Saturation field of competing exchange on a six-coordinated tetragonal net, J = (1, −3)

Spins 1/2 sit on an infinite six-coordinated tetragonal net. Its 3D cell has four sites (A1 to A4), and A3(0,0,−1) is A3 shifted by (0,0,−1) cells. Each cell's twelve bonds form two symmetry classes:
class 1, J₁ = 1: A1–A3(0,0,−1), A1–A3(0,0,2), A2–A4(1,0,1), A2–A4(1,0,−2) (making chains)
class 2, J₂ = −3: A1–A2, A1–A2(−1,0,0), A1–A4, A1–A4(0,−1,0), A2–A3, A2–A3(0,1,0), A3–A4(0,−1,−1), A3–A4(1,−1,−1) (making a connected net)
H = Σ J Sᵢ·Sⱼ − h Σ Sᶻᵢ counts each bond once, with ħ = 1. Bound h*, the least h at which the fully polarized state is a ground state.

Bounds are rounded outwards (lower ones down, upper ones up), and a tiny safety margin can shift even round values. Gaps come from the printed bounds.

Let p₁, p₂ average the singlet projector Π = 1/4 − S·S by class, and n average ν = 1/2 − Sᶻ. A cell's energy exceeds the polarized state's by −4p₁ + 24p₂ + 4hn. Since 0 ≤ Πᵢⱼ ≤ νᵢ + νⱼ, and the antiferromagnetic couplings sum to 2 at A1, h* ≤ 2.

A magnon is one flipped spin in a Bloch wave.

This optimized state lies below the polarized one for h under its entry, by interval arithmetic.
state | h* ≥
one magnon, with Bloch phases (0°, 0°, 103°) per cell | 1.306
A search for compact bound states of two, three or four magnons found none that beats one magnon.

Spread the coefficients of −4p₁ + 24p₂ + 4hn over a cluster to make an operator W, perhaps with added terms whose weights cancel over equivalent places. If W ≥ 0, then summing its symmetry copies shows that no state lies below the polarized one, so h* ≤ h. Here are four of 50 clusters tried with tuned weights, each the best trade-off of bound and simplicity in its size range:
I, a class-1 bond with two of its ten neighbours: A1, A3(0,0,−1), A2, A2(0,0,−1)
II, A1 with its six neighbours: A1, A2, A4(0,−1,0), A4, A2(−1,0,0), A3(0,0,−1), A3(0,0,2)
III, a hexagon with two of its 24 neighbours and one further site: A1, A2, A3, A1(0,0,1), A4(0,−1,1), A3(0,0,2), A4, A2(−1,0,1), A3(−1,1,1)
IV, a hexagon with four of its 24 neighbours and one further site: A1, A2, A3, A1(0,0,1), A4(0,−1,1), A3(0,0,2), A4, A2(−1,0,1), A3(−1,1,1), A2(−1,0,0), A4(0,0,1)
The table has the best h at which a search by Newton's method certified each, to 0.001, with the number of free weights in brackets.
cluster | sites | equal weights | tuned weights | added pair terms | added three-site terms | gap relative to 1.306 | seconds
I | 4 | 2.325 | 2.001 (1) | none free | none free | 53% | 0.2
II | 7 | 2.713 | 2.001 (4) | 2.001 (6) | none free | 53% | 0.9
III | 9 | 2.637 | 1.355 (7) | 1.316 (15) | 1.312 (20) | 0.46% | 2
IV | 11 | 2.548 | 1.345 (10) | 1.307 (30) | 1.307 (64) | 0.077% | 3

At h = 1.35, number the sites of IV from 1 to 11 and share out these weights evenly:
Π, class 1, total −4: −3.3 over 1–6, 3–4; −0.7 over 10–11
Π, class 2, total 24: 2.7 over 1–2, 4–5; 8.5 over 1–7, 4–8; 2.2 over 1–10, 4–11; 2.7 over 2–3, 5–6; 7.9 over 7–9, 8–9
ν, total 5.4: 2.7 over 1, 4; −0.2 over 2, 5; 2.8 over 3, 6; −0.3 over 7, 8; −0.7 over 9; 1.1 over 10, 11
With 1 to 6 flipped spins, W's lowest levels are 0.0020, 0.0016, 0.0092, 0.018, 0.053, 0.015, and no other sector of flipped spins goes below the least of them. Interval Cholesky factorization proves W ≥ 0.0016 outside the polarized state, where it vanishes, so h* ≤ 1.35. The table's 1.345 comes from a separate certificate at that h, with the weights tuned to seven decimals.

The best upper bound is the table's entry for IV with added pair terms, whose certificate isn't printed. So 1.306 ≤ h* ≤ 1.307. The two sides are only 0.001 apart.